Raising a lower bound one Pauli string at a time: the π electrons of cyclopentadienone with its C5–H9 bond stretched to 1.65 Å

Cyclopentadienone (C₅H₄O, SMILES O=C1C=CC=C1, with its heavy atoms numbered from the left), with its C5–H9 bond stretched from 1.08 to 1.65 Å. Bond lengths in Å: O–C2 1.20; C3–C4, C5–C6 1.33. We keep 6 electrons in 6 atom-centred combinations of RHF/6-31G orbitals, and freeze the other 36. They are 1 = p(O), 2 = p(C2), 3 = p(C3), 4 = p(C4), 5 = p(C5), 6 = p(C6).

We keep only the states in which each of the orbital pairs (1, 2), (3, 4) and (5, 6) holds one up and one down electron. Each electron is then a qubit, which is 0 in the first orbital of its pair and 1 in the second. Qubits 1, 2 and 3 are the pairs' up electrons, and 4, 5 and 6 their down electrons. Leaving out states can only raise the energy, so a lower bound for these qubits is not one for the whole active space. In Pauli strings, with rounded coefficients in millihartree and without its constant or any very small terms, H is defined as the average of this sum and its image under the exchange of qubits 1 ↔ 4, 2 ↔ 5 and 3 ↔ 6:
−362 X1 − 218 Z1 − 319 X2 − 15 Z2 − 318 X3 + 20 Z3 − 16 Z1Z2 + 16 Z1Z3 + 5 X1X4 − 8 X1Z4 + 184 Z1Z4 − 18 Z1Z5 + 18 Z1Z6 − 3 X2Z3 + 3 Z2X3 − 44 Z2Z3 + 6 X2X5 + 147 Z2Z5 − 3 X2Z6 + 3 Z2X6 − 46 Z2Z6 + 5 X3X6 + 148 Z3Z6

E₀ is the lowest eigenvalue of this H. Its energy is linear in the moments, the expectation values of Pauli strings. As H is real, we can take the state to be real, so that strings with an odd number of Y's have moment zero. We also average the state over the exchange, so that a string and its image have the same moment. Minimizing ⟨H⟩ over all values of the moments that meet a chosen set of necessary conditions is a semidefinite program, and gives a lower bound (the moment or sum-of-squares hierarchy, or bootstrap).

The conditions that we impose are:
- Box bounds: every moment is within ±1.
- The square O†O has ⟨O†O⟩ ≥ 0 for every real combination O of the operators in a chosen basis, so that their moment matrix ⟨A†B⟩ is positive semidefinite. The basis can hold 1 and any string on one or two qubits, times i if it has an odd number of Y's. Products follow from X² = Y² = Z² = 1, XY = iZ, YZ = iX and ZX = iY. A moment enters the program when it first appears in H or in a condition, so a larger basis can bring new unknowns. So we test a candidate on the known part of its matrix, leaving out the operators whose products with it are new moments.

This H is small enough to diagonalize, so we do that first. To make a trial state, we take the main kets of the exact lowest state, and optimize and round their amplitudes. This trial state, which we don't normalize, gives an upper bound. Its kets give the qubits in order, with Z = 1 on 0 and Z = −1 on 1.
ψ = 20|111000⟩ + 20|011100⟩ + 20|101010⟩ + 20|001110⟩ + 20|110001⟩ + 20|010101⟩ + 20|100011⟩ + 20|000111⟩ + 19|001010⟩ + 19|010001⟩ + 18|011000⟩ + 18|000011⟩ + 13|001000⟩ + 13|101000⟩ + 13|001100⟩ + 13|000001⟩ + 13|100001⟩ + 13|011001⟩ + 13|111001⟩ + 13|000101⟩ + 13|011101⟩ + 13|001011⟩ + 13|101011⟩ + 13|001111⟩ + 12|110000⟩ + 12|010100⟩ + 12|100010⟩ + 12|111010⟩ + 12|000110⟩ + 12|011110⟩ + 12|110011⟩ + 12|010111⟩ + 11|010000⟩ + 11|000010⟩ + 11|011010⟩ + 11|010011⟩ + 9|100000⟩ + 9|000100⟩ + 9|111011⟩ + 9|011111⟩ + 8|000000⟩ + 8|111100⟩ + 8|101110⟩ + 8|001001⟩ + 8|101001⟩ + 8|110101⟩ + 8|001101⟩ + 8|011011⟩ + 8|100111⟩ + 7|110010⟩ + 7|010110⟩ + 6|010010⟩ + 5|110100⟩ + 5|101100⟩ + 5|100110⟩ + 5|111110⟩ + 5|100101⟩ + 5|111101⟩ + 5|110111⟩ + 5|101111⟩ + 4|100100⟩ + 4|111111⟩ + 3|101101⟩
Its energy is U ≈ −1116.871. By the gap we mean U minus the lower bound, and by a gain or loss a rise or fall of the lower bound. We also use E₀ to judge our progress and decide when to stop.

We start with these operators in the basis:
Basis: 1, X1, Z1, X2, Z2, X3, Z3, X4, Z4, X5, Z5, X6, Z6
The bound is then −1494.

At each step we look for single operators or small groups that would rule out the current minimizer, and shortlist them, mainly by cheap estimates that use ψ. We try each candidate by solving again, and keep the one that raises the bound most per operator. Those that we show or work through are picked afterwards: the winner, and a sample that favours large gains and violations. Choices are made before rounding, and ties or very near ties are broken arbitrarily. Gains, losses and computed bounds follow from the rounded gaps, so a very small gain or loss shows as zero. Moments, matrix entries, weights and other diagnostics are each rounded from unrounded values, so they can disagree in the last digits, or show as zero when small. Numbers are computed in floating point unless they are called proved. Proved bounds are rounded outwards, and the windows between them come from the printed numbers. By the minimizer we mean the optimal moments, taken near their analytic centre if they aren't unique.

The dual solution is a certificate: it writes ⟨H⟩ as the bound plus nonnegative terms, such as weighted squares. A term's slack is its value in ψ, so the slacks add up to the gap and show where the bound, or ψ, falls short. In a tight certificate, an operator's square can therefore have a large weight only if the operator nearly annihilates ψ. A certificate's split into squares isn't unique, so squares that we quote in different places can come from different splits. If a square averages to −v at the minimizer, forcing it up to zero should raise the bound by about kv²/2, where k is its stiffness. A new operator often gains more than that, since it allows other squares too. One extra solve gives the stiffness of every square: 1/k = gᵀ(∇²Φ)⁻¹g, where g is the gradient of that average with respect to the independent moments, and Φ = −μ Σ log det is the interior-point solver's barrier, summed over the blocks and scalar inequalities, at the central path's point with μ = gap/200. These estimates can be a poor guide, so we leave them out of a step's table, or its set of worked examples, if that has an estimate far above the gap.

Step 1. The gap is 377. We try 29 candidates, and show 8.
Terms with most slack, taking at most one from each block: the square of Z1 + Z4 + 0.19 Z3 − 0.48 + … with weight 90 has 108.
(a) The minimizer has ⟨Z2Z3⟩ = −1 (0.01 in ψ) and ⟨X3⟩ = 1.00. For O = Z3 + 0.7 Z2 − 0.7 iY3,
⟨O†O⟩ = 1.98 + 1.4⟨Z2Z3⟩ − 1.4⟨X3⟩ = 1.98 − 1.40 − 1.40 = −0.82, against 0.73 in ψ.
Adding iY3 would give the enlarged matrix the lowest eigenvalue −0.55, whose eigenvector's square has stiffness 41, which suggests a gain of 6. It gains 118.
(b) The minimizer has ⟨Z1Z4⟩ = −0.91 (−0.32 in ψ) and ⟨X1X6⟩ = 0.98 (0.79 in ψ; coefficient 0 in ⟨H⟩). For O = X1 − 0.7 X6 − 0.7 iY1Z4,
⟨O†O⟩ = 1.98 − 1.4⟨X1X6⟩ + 1.4⟨Z1Z4⟩ = 1.98 − 1.37 − 1.27 = −0.66, against 0.43 in ψ.
Adding iY1Z4 would bring in the new moment ⟨Y1Y4⟩, and give eigenvalue −0.55 and stiffness 2700, so we expect 408, except that a gain can't exceed the gap. It gains 134.
Gains from other candidates: iY6 → 118; iZ1Y4 → 134; Z1Z4 → 132; X2X3 and Y2Y3 → 4; Z2Z5 → 113; iY3Z6 → 112.
We keep iY1Z4. The new certificate has iY1Z4 in the square of X1 − 0.47 iY1Z4 + 0.45 Z1 − 1.01 + …, with weight 168.

Step 2. The gap is 242.5. We try 29 candidates, and show 13.
Terms with most slack: the square of Z6 + Z3 − 0.97 Z5 − 0.97 Z2 + … with weight 44 has 95.
(a) The minimizer has ⟨Z2Z3⟩ = −1 (0.01 in ψ) and ⟨X3⟩ = 1.00. For O = Z3 + 0.7 Z2 − 0.7 iY3,
⟨O†O⟩ = 1.98 + 1.4⟨Z2Z3⟩ − 1.4⟨X3⟩ = 1.98 − 1.40 − 1.40 = −0.82, against 0.73 in ψ.
Adding iY3 would bring in the new moment ⟨Y1Y3Z4⟩, and give eigenvalue −0.54 and stiffness 31, so we expect 4.5. It gains 116.7.
(b) The minimizer has ⟨X2⟩ = 1.00. For O = Z2 − 0.7 iY2 + 0.7 Z3,
⟨O†O⟩ = 1.98 − 1.4⟨X2⟩ + 1.4⟨Z2Z3⟩ = 1.98 − 1.40 − 1.40 = −0.82, against 0.73 in ψ.
Adding iY2 would bring in the new moment ⟨Y1Y2Z4⟩, and give eigenvalue −0.54 and stiffness 31, so we expect 4.5. It gains 115.9.
Gains from other candidates: iY5 → 115.9; iY6 → 116.7; X1Z4 → 7.0; Z1X4 → 5.8; iZ1Y4 → 3.4; iY2Z5 → 104.4; iZ2Y5 → 104.4; X3Z6 → 103.7; iZ3Y6 → 105.3; Z3Z6 → 106.9; iX5Y6 → 90.6.
We keep iY3. To see why iY3 and Z3 go together, note that iY3|111001⟩ = Z3|110001⟩. These kets have amplitudes 13 and 20 in ψ, so they cancel in iY3 − 0.65 Z3. Its square averages to 0.25 in ψ, against 1.0 for iY3 alone. The new certificate has iY3 in the square of Z3 − 0.9 iY3 + 0.44 Z6 − 0.1 Z5 + …, with weight 167, and its cross terms with iY3 supply −300 of the coefficient −318 of ⟨X3⟩ in ⟨H⟩.

Step 3. The gap is 125.8. We try 29 candidates, and show 12.
Terms with most slack: the square of Z5 + Z2 + 0.18 X4 + 0.16 iY1Z4 + … with weight 74 has 86.
(a) The minimizer has ⟨Z2Z5⟩ = −1.00 (−0.42 in ψ) and ⟨X2⟩ = 1.00. For O = X5 − 0.7 iZ2Y5 − 0.7,
⟨O†O⟩ = 1.98 + 1.4⟨Z2Z5⟩ − 1.4⟨X2⟩ = 1.98 − 1.40 − 1.40 = −0.82, against 0.13 in ψ.
Adding iZ2Y5 would bring in the new moments ⟨Y2Y5⟩, ⟨Z2Y3Y5⟩ and ⟨Y1Z2Z4Y5⟩. It gains 104.1.
(b) For O = Z2 − 0.7 iY2 + 0.7 Z5,
⟨O†O⟩ = 1.98 − 1.4⟨X2⟩ + 1.4⟨Z2Z5⟩ = 1.98 − 1.40 − 1.40 = −0.82, against 0.13 in ψ.
Adding iY2 would bring in the new moments ⟨Y2Y3⟩ and ⟨Y1Y2Z4⟩. It gains 113.2.
Gains from other candidates: iY5 → 113.2; X1X5 and Y1Y5 → 1.6; iY2X4 → 50.7; X2Z5 → 103.3; Z2X5 → 103.3; Z2Z5 → 106.1; iY2X6 → 46.9; iY3X6 and Z3X6 → 1.9; iZ3Y6 → 0.2; Z3Z6 → 1.9.
We keep iY2. Note that iY2|101000⟩ = Z2|111000⟩. These kets have amplitudes 13 and 20 in ψ, so they cancel in iY2 − 0.65 Z2. Its square averages to 0.25 in ψ, against 1.0 for iY2 alone. The new certificate has iY2 in the square of Z2 − 0.9 iY2 + 0.44 Z5 − 0.05 Z6 + …, with weight 166, and its cross terms with iY2 supply −297 of the coefficient −319 of ⟨X2⟩ in ⟨H⟩.

Step 4. The gap is 12.64. We try 29 candidates, and show 7.
Terms with most slack: the square of X1 − 0.45 iY1Z4 + 0.45 Z1 − 1.05 + … with weight 168 has 5.1.
The off-diagonal moments that lower the minimizer's energy most, relative to ψ, are ⟨X2X5⟩ = 0.61 (1.00 in ψ; coefficient 6 in ⟨H⟩, counting every term with this moment), ⟨X3X6⟩ = 0.61 (1.00 in ψ; coefficient 5 in ⟨H⟩) and ⟨X1X4⟩ = 0.55 (0.90 in ψ; coefficient 5 in ⟨H⟩).
The minimizer has ⟨Z1X3⟩ = −0.11 (0.22 in ψ; coefficient 0 in ⟨H⟩), ⟨Z1⟩ = 0.26 and ⟨X3⟩ = 0.90. For O = iY3 − Z3 − iZ1Y3 + Z1Z3,
⟨O†O⟩ = 4 − 4⟨X3⟩ − 4⟨Z1⟩ + 4⟨Z1X3⟩ = 4.00 − 3.60 − 1.04 − 0.44 = −1.08, against 0.31 in ψ.
Adding iZ1Y3 and Z1Z3 would bring in 11 new moments, and give eigenvalue −0.26 and stiffness 1.7, so we expect 0.06. They gain 0.01. The new minimizer satisfies this square mainly by moving ⟨Z1X3⟩ from −0.11 to 0.23.
Other candidates:
add | lowest eigenvector of the enlarged matrix | eigenvalue −v | eigenvector's square in ψ | k | kv²/2 | gain
iX1Y4 | 0.5 iX1Y4 + 0.4 iY1Z4 − 0.4 Z1 + 0.4 X4 + … | −0.24 | 0.11 | 210 | 6.0 | 5.86
Y1Y4 | 0.5 iY1Z4 + 0.5 Y1Y4 − 0.5 X1 + 0.4 + … | −0.33 | 0.10 | 290 | 16 | 1.89
iZ1Y4 | 0.5 X1 − 0.5 X4 − 0.5 iY1Z4 + 0.5 iZ1Y4 + … | −0.43 | 0.044 | 260 | 24 | 1.93
iX2Y5, X2Z5 | 0.8 X2Z5 − 0.4 iX2Y5 − 0.4 Z5 − 0.3 iY2 + … | −0.11 | 0.015 | 1700 | 10 | 2.21
Z2Z5 | 0.4 X2 + 0.4 X5 − 0.3 Z2Z5 − 0.8 + … | −0.11 | 0.015 | 1700 | 10 | 2.19
iY3X6, Z3X6 | 0.5 iY3 − 0.5 Z3 − 0.5 iY3X6 + 0.5 Z3X6 + … | −0.18 | 0.19 | 270 | 4.4 | 1.85
We keep iX1Y4. Note that iX1Y4|011100⟩ = Z4|111000⟩. These kets have amplitudes 20 and 20 in ψ, so they cancel in iX1Y4 − Z4. Its square averages to 0.20 in ψ, against 1.0 for iX1Y4 alone. The new certificate has iX1Y4 in the square of X1 − 0.67 iY1Z4 − 0.65 iX1Y4 + 0.65 Z4 − 1.13 + …, with weight 52.

Step 5. The gap is 6.78. We try 29 candidates, and show 8.
Terms with most slack: the square of Z2 − 0.89 Z3 − 0.86 iY2 − 1.53 + … with weight 21 has 2.5.
(a) The minimizer has ⟨X2X5⟩ = 0.61 (1.00 in ψ; coefficient 6 in ⟨H⟩), ⟨X2⟩ = 0.90 and ⟨Z2Z5⟩ = −0.44. For O = Z2 − 0.5 iY2 − 0.5 Z2X5 + 0.4 Z5,
⟨O†O⟩ = 1.66 − 2⟨X2⟩ + 0.8⟨Z2Z5⟩ + 0.5⟨X2X5⟩ = 1.660 − 1.800 − 0.352 + 0.305 = −0.187, against 0.015 in ψ.
Adding Z2X5 would bring in 8 new moments, and give eigenvalue −0.11 and stiffness 1900, so we expect 11, except that a gain can't exceed the gap. It gains 2.20.
(b) The minimizer has ⟨X2X3⟩ = 1.00 (0.82 in ψ; coefficient 0 in ⟨H⟩) and ⟨Z3Z6⟩ = −0.44. For O = X3 − 0.9 X2 − 0.4 iY3Z6,
⟨O†O⟩ = 1.97 − 1.8⟨X2X3⟩ + 0.8⟨Z3Z6⟩ = 1.970 − 1.800 − 0.352 = −0.182, against 0.16 in ψ.
Adding iY3Z6 would bring in 4 new moments, and give eigenvalue −0.11 and stiffness 4.1, so we expect 0.02. It gains 0.00. The new minimizer satisfies this square mainly by moving ⟨X2X3⟩ from 1.00 to 0.83.
Gains from other candidates: iY2X3 → 0.06; X2X5 → 1.11; iY2X5 and Z2X5 → 2.20; X3X6 → 0.95; Z3X6 → 1.86; Z3Z6 → 1.86.
We keep Z2X5. The new certificate has Z2X5 in the square of Z2 − 0.57 iY2 + 0.41 Z5 − 0.34 Z2X5 + …, with weight 16.

Step 6. The gap is 4.58. We try 29 candidates, and show 9.
Terms with most slack: the square of Z3 − 0.87 Z2 − 0.86 iY3 + 1.32 + … with weight 28 has 2.1.
The minimizer has ⟨X3X6⟩ = 0.61 (1.00 in ψ; coefficient 5 in ⟨H⟩), ⟨X3⟩ = 0.90 and ⟨Z3Z6⟩ = −0.44. For O = Z3 − 0.5 iY3 − 0.5 Z3X6 + 0.4 Z6,
⟨O†O⟩ = 1.66 − 2⟨X3⟩ + 0.8⟨Z3Z6⟩ + 0.5⟨X3X6⟩ = 1.660 − 1.800 − 0.352 + 0.305 = −0.187, against 0.015 in ψ.
Adding Z3X6 would bring in 9 new moments, and give eigenvalue −0.11 and stiffness 1900, so we expect 11, except that a gain can't exceed the gap. It gains 1.81.
Gains from other candidates: iY6 → 0.00; iX1Y6 → 0.00; X2Z5 → 0.11; X2X6 → 0.00; X3X6 → 0.94; iX3Y6 and X3Z6 → 1.84; Z3Z6 → 1.81; iX5Y6 → 0.01.
We keep Z3X6.

With 6 operators added, the bound is −1119.636 and the gap is 2.765. We stop here, because little is left to gain in this way.

Putting every allowed operator into the basis would leave a gap of 2.300.

To see which of the first 5 choices still matter, we take each out of the final basis in turn:
operators | gain when added | loss if removed now
iY1Z4 | 134 | 118.0
iY3 | 116.7 | 6.94
iY2 | 113.2 | 6.66
iX1Y4 | 5.86 | 5.86
Z2X5 | 2.20 | 2.15

The sum-of-squares certificate for the conditions that we chose, rounded to rational numbers and verified in exact arithmetic, proves E₀ ≥ −1119.636. These are some of its main squares:
weight | operator | slack
176 | Z2 − 0.88 iY2 + 0.42 Z5 − 0.09 Z3 + … | 0.85
174 | Z3 − 0.88 iY3 + 0.42 Z6 + 0.04 X3 + … | 0.74
117 | X1 − 0.63 iY1Z4 + 0.42 Z1 − 1.25 + … | 1.06
12 | iX1Y4 − 0.84 Z4 + 0.62 X4 − 0.36 + … | 0.05
1.7 | Z2X5 − 0.99 iY2 − 0.09 Z6 − 0.11 + … | 0.02
1.5 | Z3X6 − 0.99 iY3 − 0.09 Z5 + 0.12 + … | 0.02
Note that Z2|101000⟩ = iY2|111000⟩. These kets have amplitudes 13 and 20 in ψ, so they cancel in Z2 − 0.65 iY2. Its square averages to 0.25 in ψ, against 1.0 for Z2 alone.

With the trial state, we have proved −1119.636 ≤ E₀ ≤ −1116.870, a window of 2.766. Our earlier diagonalization gave E₀ ≈ −1119.171, so the lower bound is off by 0.465 and the upper by 2.301.